Interstitial ordering on the fcc lattice, with V₁, V₂, V₃ and W

The infinite fcc lattice consists of the integer points (x, y, z) with x + y + z even, with metric R² = x² + y² + z². Each site has an occupation n = 0 or 1, and H = Σ V nᵢnⱼ + Σ W nᵢnⱼnₖ, counting each pair once, with couplings labelled by symmetry class. The particles model guest atoms in the octahedral holes of an fcc host, ignoring any lower symmetry of the host. W acts on every image of the triangle (0,0,0), (1,1,0), (−1,0,1) (24 per site).

class | R² | example | pairs per site
1 | 2 | (0,0,0) to (1,1,0) | 6
2 | 4 | (0,0,0) to (2,0,0) | 3
3 | 6 | (0,0,0) to (2,1,1) | 12

Bound the least energy per site E₀ at each filling θ from 0 to 1, for (V₁, V₂, V₃, W) = (20, −17, 17, −2), (6, −7, 1, 2), (−3, −1, 1, 1), (4, −2, −1, 1), (5, 1, 1, 1), (8, 1, 7, −4) and (20, 9, 2, −6).

With spatial averages θ = ⟨n⟩, P = ⟨nᵢnⱼ⟩ and T = ⟨nᵢnⱼnₖ⟩, the energy per site is E = 6V₁P₁ + 3V₂P₂ + 12V₃P₃ + 24WT. An inequality that holds in every state of a small cluster can be averaged over all the cluster's symmetry images. That makes it a linear constraint on these moments in any configuration, periodic or not. Below, a, b, c, … are the values on a cluster's sites, in order, and brackets give the classes of their pairs. Coexisting domains of two structures attain the chord between their points (θ, E). Kanamori's method proves a chord to be E₀ by writing E minus the chord as a sum of nonnegative terms.

For (20, −17, 17, −2), E = 120P₁ − 51P₂ + 204P₃ − 48T. A search of periodic cells suggests these structures, with moments (θ, P₁, P₂, P₃, T):
I: the empty lattice; (0, 0, 0, 0, 0); E = 0
II: particles only at (0,0,0), with periods (2,0,0), (0,2,0), (0,0,2) (4-site cell); (1/4, 0, 1/4, 0, 0); E = −51/4
III: particles only where y ≡ 0 mod 2 (2-site cell); (1/2, 1/6, 1/2, 1/6, 0); E = 57/2
IV: vacancies only where z ≡ 0 mod 3 (3-site cell); (2/3, 4/9, 5/9, 1/3, 2/9); E = 247/3
V: vacancies only at (0,0,0), with periods (2,0,0), (0,2,0), (0,0,2) (4-site cell); (3/4, 1/2, 3/4, 1/2, 1/4); E = 447/4
VI: the full lattice; (1, 1, 1, 1, 1); E = 225

On the pair a (0,0,0), b (2,0,0) [in class 2], L₁ = ⟨b(1−a)⟩ = θ − P₂ ≥ 0.
On the triangle a (0,0,0), b (1,1,0), c (−1,0,1) [ab, ac in class 1; abc in T], ⟨ab(1−c) + ac(1−b)⟩ = 2P₁ − 2T, so L₂ = P₁ − T ≥ 0.
Chord I–II is exact, as E + 51θ = 51L₁ + 48L₂ + 72P₁ + 204P₃ ≥ 0.
On (0,0,0), (2,0,0), (0,1,1) [ac in class 1; ab in 2; bc in 3], the integer N = b+c−a has ⟨N⟩ = θ and ⟨N²⟩ = 3θ − 2P₁ − 2P₂ + 2P₃, so N(N−1) ≥ 0 gives L₃ = θ − P₁ − P₂ + P₃ ≥ 0.
On the centred triangle a (0,1,−1), b (−1,−1,0), c (0,0,0), d (1,0,1) [ac, bc, cd in 1; ab, ad, bd in 3; abc, acd, bcd in T], L₄ = ⟨abd(1−c) + (1−a)(1−b)(1−c)(1−d)⟩ = 1 − 4θ + 3P₁ + 3P₃ − 3T ≥ 0.
Chord II–III is exact, as E − (165θ − 54) = 9L₁ + 42L₃ + 54L₄ + 114T ≥ 0.
On (0,0,0), (1,1,0), (−1,0,1) [ab, ac in 1; bc in 3; abc in T], L₅ = ⟨(1−a)(1−b)(1−c)⟩ = 1 − 3θ + 2P₁ + P₃ − T ≥ 0.
On the tetrahedron a (0,−1,−1), b (2,0,0), c (1,1,0), d (1,0,1) [bc, bd, cd in 1; ab, ac, ad in 3], N = a+b+c+d has ⟨N⟩ = 4θ and ⟨N²⟩ = 4θ + 6P₁ + 6P₃, so (N−2)(N−3) ≥ 0 gives L₆ = 3 − 8θ + 3P₁ + 3P₃ ≥ 0.
Chord III–IV is exact, as E − (323θ − 133) = 51L₃ + 10L₄ + 18L₅ + 35L₆ ≥ 0.
On (0,0,0), (2,1,1) [in class 3], L₇ = ⟨(1−a)(1−b)⟩ = 1 − 2θ + P₃ ≥ 0.
Chord IV–V is exact, as E − (353θ − 153) = 51L₃ + 48L₅ + 25L₆ + 30L₇ ≥ 0.
On (0,0,0), (1,1,0) [in class 1], L₈ = ⟨(1−a)(1−b)⟩ = 1 − 2θ + P₁ ≥ 0.
Chord V–VI is exact, as E − (453θ − 228) = 51L₁ + 48L₅ + 156L₇ + 24L₈ ≥ 0.

So at chemical potential μ the ground state has θ = 1/4 for −51 < μ < 165, θ = 1/2 for 165 < μ < 323, θ = 2/3 for 323 < μ < 353 and θ = 3/4 for 353 < μ < 453. A linear program at fixed θ also bounds E₀, starting from the range that the one-site moment leaves each term alone (Fréchet's inequalities). The table gives its bound at the θ of II, III, IV and V as larger clusters are admitted, and the worst gap there, relative to the 135/4 by which III beats a random arrangement with the same θ, which has E = 249/4.

θ | 1/4 | 1/2 | 2/3 | 3/4 | gap
each term alone (Fréchet) | −99/4 | −99/2 | 42 | 351/4 | 231%
plus L on ≤ 3 sites | −51/4 | 69/4 | 74 | 447/4 | 33%
plus L on ≤ 4 sites | −51/4 | 57/2 | 247/3 | 447/4 | 0

For (6, −7, 1, 2), E = 36P₁ − 21P₂ + 12P₃ + 48T. The candidates are:
I: θ = 0, E = 0
II: θ = 1/4, E = −21/4
III: θ = 1/2, E = −5/2
V: θ = 3/4, E = 81/4
VI: θ = 1, E = 75

Chord I–II is exact, as E + 21θ = 21L₁ + 36P₁ + 12P₃ + 48T ≥ 0.
On the sites of L₃, (a−b+c)(a−b+c−1) ≥ 0 gives L₉ = θ + P₁ − P₂ − P₃ ≥ 0.
Chord II–III is exact, as E − (11θ − 8) = 9L₁ + 8L₄ + 12L₉ + 72T ≥ 0.
On the rhombus a (0,0,0), b (1,1,0), c (−1,0,1), d (0,1,1) [ad in 1; bc in 3; abc, bcd in T], L₁₀ = ⟨abcd + (1−a)(1−c)(1−d) + c(1−a)(1−b)(1−d)⟩ = 1 − 2θ + P₁ − P₃ + 2T ≥ 0.
Chord III–V is exact, as E − (91θ − 48) = 9L₁ + 12L₃ + 8L₆ + 24L₁₀ ≥ 0.
On the sites of L₅, ⟨b(1−a)(1−c) + c(1−a)(1−b)⟩ = 2θ − 2P₁ − 2P₃ + 2T, so L₁₁ = θ − P₁ − P₃ + T ≥ 0.
Chord V–VI is exact, as E − (219θ − 144) = 21L₁ + 60L₇ + 84L₈ + 48L₁₁ ≥ 0.
So θ = 1/4 for −21 < μ < 11, θ = 1/2 for 11 < μ < 91 and θ = 3/4 for 91 < μ < 219.

For (−3, −1, 1, 1), E = −18P₁ − 3P₂ + 12P₃ + 24T. The candidates are:
I: θ = 0, E = 0
VII: particles only where z ≡ 0 mod 3 (3-site cell); (1/3, 1/9, 2/9, 0, 0); E = −8/3
III: θ = 1/2, E = −5/2
V: θ = 3/4, E = 3/4
VI: θ = 1, E = 15

On the centred triangle a (0,1,−1), b (−1,−1,0), c (0,0,0), d (1,0,1) [ac, bc, cd in class 1; abc, acd, bcd in T], L₁₂ = ⟨abcd + c(1−a)(1−b)(1−d)⟩ = θ − 3P₁ + 3T ≥ 0.
Chord I–VII is exact, as E + 8θ = 3L₃ + 5L₁₂ + 9P₃ + 9T ≥ 0.
Chord VII–III is exact, as E − (θ − 3) = 3L₃ + 3L₄ + 8L₁₂ + 9T ≥ 0.
Chord III–V is exact, as E − (13θ − 9) = 3L₃ + 3L₆ + 8L₁₂ ≥ 0.
Chord V–VI is exact, as E − (57θ − 42) = 3L₁ + 36L₇ + 6L₈ + 24L₁₁ ≥ 0.
So θ = 1/3 for −8 < μ < 1, θ = 1/2 for 1 < μ < 13 and θ = 3/4 for 13 < μ < 57.

For (4, −2, −1, 1), E = 24P₁ − 6P₂ − 12P₃ + 24T. The candidates are:
I: θ = 0, E = 0
VIII: particles only where 2x + z ≡ 0 mod 4 (4-site cell); (1/4, 0, 1/6, 1/12, 0); E = −2
III: θ = 1/2, E = −1
V: θ = 3/4, E = 15/2
VI: θ = 1, E = 30

On a (1,0,−1), b (1,−1,0), c (0,0,0), d (2,0,0), e (1,1,0), f (1,0,1), g (0,1,1), add these lines, whose means follow the arrows:
  a + b + d + g → 4θ
  ab + ad + bd + ce + cf + cg + ef + eg + fg − (ac + ae + bc + bf + de + df) → 3P₁
  −(af + be + cd) → −3P₂
  −2(ag + bg + dg) → −6P₃
  acg + aeg + bcg + bfg + deg + dfg → 6T
Over 2⁷ states the least sum is 0, so L₁₃ = 4θ + 3P₁ − 3P₂ − 6P₃ + 6T ≥ 0.
Chord I–VIII is exact, as E + 8θ = 2L₁₃ + 18P₁ + 12T ≥ 0.
On the regular tetrahedron a (0,0,0), b (1,1,0), c (1,0,1), d (0,1,1) [all pairs in class 1], N = a+b+c+d has ⟨N⟩ = 4θ and ⟨N²⟩ = 4θ + 12P₁, so (N−1)(N−2) ≥ 0 gives L₁₄ = 1 − 4θ + 6P₁ ≥ 0.
Chord VIII–III is exact, as E − (4θ − 3) = 2L₁₃ + 3L₁₄ + 12T ≥ 0.
Chord III–V is exact, as E − (34θ − 18) = 4L₁ + 4L₅ + 2L₉ + 14L₁₀ ≥ 0.
Chord V–VI is exact, as E − (90θ − 60) = 6L₁ + 12L₇ + 48L₈ + 24L₁₁ ≥ 0.
So θ = 1/4 for −8 < μ < 4, θ = 1/2 for 4 < μ < 34 and θ = 3/4 for 34 < μ < 90.

For (5, 1, 1, 1), E = 30P₁ + 3P₂ + 12P₃ + 24T. The candidates are:
I: θ = 0, E = 0
IX: particles only at (0,0,0), with periods (2,2,0), (2,0,2), (0,2,2) (8-site cell); (1/8, 0, 0, 0, 0); E = 0
II: θ = 1/4, E = 3/4
X: particles only at (0,0,0), (1,0,1), (1,0,3), with periods (2,2,0), (2,0,2), (0,2,2) (8-site cell); (3/8, 1/12, 1/4, 1/12, 0); E = 17/4
III: θ = 1/2, E = 17/2
XI: vacancies only at (0,0,0), (1,1,0), (1,1,2), with periods (2,2,0), (2,0,2), (0,2,2) (8-site cell); (5/8, 1/3, 1/2, 1/3, 1/8); E = 37/2
V: θ = 3/4, E = 117/4
XII: vacancies only at (0,0,0), with periods (2,2,0), (2,0,2), (0,2,2) (8-site cell); (7/8, 3/4, 3/4, 3/4, 5/8); E = 195/4
VI: θ = 1, E = 69

Chord I–IX is exact, as E = 30P₁ + 3P₂ + 12P₃ + 24T ≥ 0.
On a (1,0,−1), b (1,−1,0), c (0,0,0), d (2,0,0), e (1,1,0), f (0,−1,1), g (1,0,1), k (0,1,1) [ab, ac, ad, ae, bc, bd, bf, bg, ce, cf, cg, ck, de, dg, eg, ek, fg, gk in 1; ag, be, cd, fk in 2; af, ak, bk, df, dk, ef in 3], N = a+b+c+d+e+f+g+k has ⟨N⟩ = 8θ and ⟨N²⟩ = 8θ + 36P₁ + 8P₂ + 12P₃, so (N−1)(N−2) ≥ 0 gives L₁₅ = 1 − 8θ + 18P₁ + 4P₂ + 6P₃ ≥ 0.
Chord IX–II is exact, as E − (6θ − 3/4) = (3/4)L₁₅ + (33/2)P₁ + (15/2)P₃ + 24T ≥ 0.
On the sites of L₁₅, N = a+b+c+d+e+f+g+k has ⟨N⟩ = 8θ and ⟨N²⟩ = 8θ + 36P₁ + 8P₂ + 12P₃, so (N−2)(N−3) ≥ 0 gives L₁₆ = 3 − 16θ + 18P₁ + 4P₂ + 6P₃ ≥ 0.
Chord II–X is exact, as E − (28θ − 25/4) = (5/2)L₄ + (3/2)L₁₄ + (3/4)L₁₆ + (63/2)T ≥ 0.
On the sites of L₁₅, N = a+b+c+d+e+f+g+k has ⟨N⟩ = 8θ and ⟨N²⟩ = 8θ + 36P₁ + 8P₂ + 12P₃, so (N−3)(N−4) ≥ 0 gives L₁₇ = 3 − 12θ + 9P₁ + 2P₂ + 3P₃ ≥ 0.
Chord X–III is exact, as E − (34θ − 17/2) = (5/2)L₄ + (3/2)L₁₄ + (3/2)L₁₇ + (63/2)T ≥ 0.
On the sites of L₁₅, N = a+b+c+d+e+f+g+k has ⟨N⟩ = 8θ and ⟨N²⟩ = 8θ + 36P₁ + 8P₂ + 12P₃, so (N−4)(N−5) ≥ 0 gives L₁₈ = 5 − 16θ + 9P₁ + 2P₂ + 3P₃ ≥ 0.
Chord III–XI is exact, as E − (80θ − 63/2) = (21/4)L₆ + (33/4)L₁₀ + (5/2)L₁₂ + (3/2)L₁₈ ≥ 0.
On the sites of L₁₅, N = a+b+c+d+e+f+g+k has ⟨N⟩ = 8θ and ⟨N²⟩ = 8θ + 36P₁ + 8P₂ + 12P₃, so (N−5)(N−6) ≥ 0 gives L₁₉ = 15 − 40θ + 18P₁ + 4P₂ + 6P₃ ≥ 0.
Chord XI–V is exact, as E − (86θ − 141/4) = (21/4)L₆ + (33/4)L₁₀ + (5/2)L₁₂ + (3/4)L₁₉ ≥ 0.
On the sites of L₁₅, N = a+b+c+d+e+f+g+k has ⟨N⟩ = 8θ and ⟨N²⟩ = 8θ + 36P₁ + 8P₂ + 12P₃, so (N−6)(N−7) ≥ 0 gives L₂₀ = 21 − 48θ + 18P₁ + 4P₂ + 6P₃ ≥ 0.
Chord V–XII is exact, as E − (156θ − 351/4) = (63/2)L₇ + (81/2)L₈ + 24L₁₁ + (3/4)L₂₀ ≥ 0.
On the sites of L₁, L₂₁ = ⟨(1−a)(1−b)⟩ = 1 − 2θ + P₂ ≥ 0.
Chord XII–VI is exact, as E − (162θ − 93) = 36L₇ + 54L₈ + 24L₁₁ + 3L₂₁ ≥ 0.
So θ = 1/8 for 0 < μ < 6, θ = 1/4 for 6 < μ < 28, θ = 3/8 for 28 < μ < 34, θ = 1/2 for 34 < μ < 80, θ = 5/8 for 80 < μ < 86, θ = 3/4 for 86 < μ < 156 and θ = 7/8 for 156 < μ < 162.

For (8, 1, 7, −4), E = 48P₁ + 3P₂ + 84P₃ − 96T. The candidates are:
I: θ = 0, E = 0
IX: θ = 1/8, E = 0
II: θ = 1/4, E = 3/4
VI: θ = 1, E = 39

On (0,0,0), (1,1,0), (−1,0,1) [bc in class 3; abc in T], L₂₂ = ⟨bc(1−a)⟩ = P₃ − T ≥ 0.
Chord I–IX is exact, as E = 48L₂ + 48L₂₂ + 3P₂ + 36P₃ ≥ 0.
Chord IX–II is exact, as E − (6θ − 3/4) = (69/2)L₂ + (3/4)L₁₅ + (123/2)L₂₂ + 18P₃ ≥ 0.
On a (0,0,0), b (2,0,0), c (1,1,0), d (0,1,1), e (1,2,1), add:
  −(a + b + c + d + e) → −5θ
  2bc + ac + ad + cd + ce + de → 7P₁
  ab → P₂
  2ae + bd + be → 4P₃
  −2(ace + ade + bcd + bce) → −8T
Over 2⁵ states the least sum is −1, so L₂₃ = 1 − 5θ + 7P₁ + P₂ + 4P₃ − 8T ≥ 0.
Chord II–VI is exact, as E − (51θ − 12) = 9L₄ + 45L₂₂ + 3L₂₃ ≥ 0.
So θ = 1/8 for 0 < μ < 6 and θ = 1/4 for 6 < μ < 51. At θ = 1/4 the linear program's bound, with Fréchet's inequalities always kept, drops from 3/4 to −6 without L₂₂. No other single L matters there.

For (20, 9, 2, −6), E = 120P₁ + 27P₂ + 24P₃ − 144T. The candidates are:
I: θ = 0, E = 0
IX: θ = 1/8, E = 0
VI: θ = 1, E = 27

Chord I–IX is exact, as E = 120L₂ + 24L₂₂ + 27P₂ ≥ 0.
On the tetrahedron a (0,0,0), b (2,0,0), c (1,1,0), d (1,2,1) [cd in 1; ab in 2; acd, bcd in T], L₂₄ = ⟨abc(1−d) + ab(1−c) + cd(1−a)(1−b)⟩ = P₁ + P₂ − 2T ≥ 0.
On a (1,0,−1), b (1,−1,0), c (0,0,0), d (2,0,0), e (1,1,0), f (0,−1,1), g (1,0,1), k (0,1,1), add:
  −(a + b + c + d + e + f + g + k) → −8θ
  3(ac + dg) + 2(bf + cf + ck + ek + fg + gk) + ab + ad + ae + bc + bd + bg + ce + cg + de + eg → 28P₁
  2fk + ag + be + cd → 5P₂
  af + ak + bk + df + dk + ef → 6P₃
  −2(abf + aek + bck + bdf + bgk + cef + dek + efg) − 4(acf + ack + dfg + dgk) → −32T
Over 2⁸ states the least sum is −1, so L₂₅ = 1 − 8θ + 28P₁ + 5P₂ + 6P₃ − 32T ≥ 0.
Chord IX–VI is exact, as E − ((216/7)θ − 27/7) = (30/7)L₂ + (6/7)L₂₂ + (54/7)L₂₄ + (27/7)L₂₅ ≥ 0.
So θ = 1/8 for 0 < μ < 216/7. At θ = 1/8 the linear program's bound drops from 0 to −15/148 without L₂. No other single L matters there.

The searches whose results were kept took 2 s.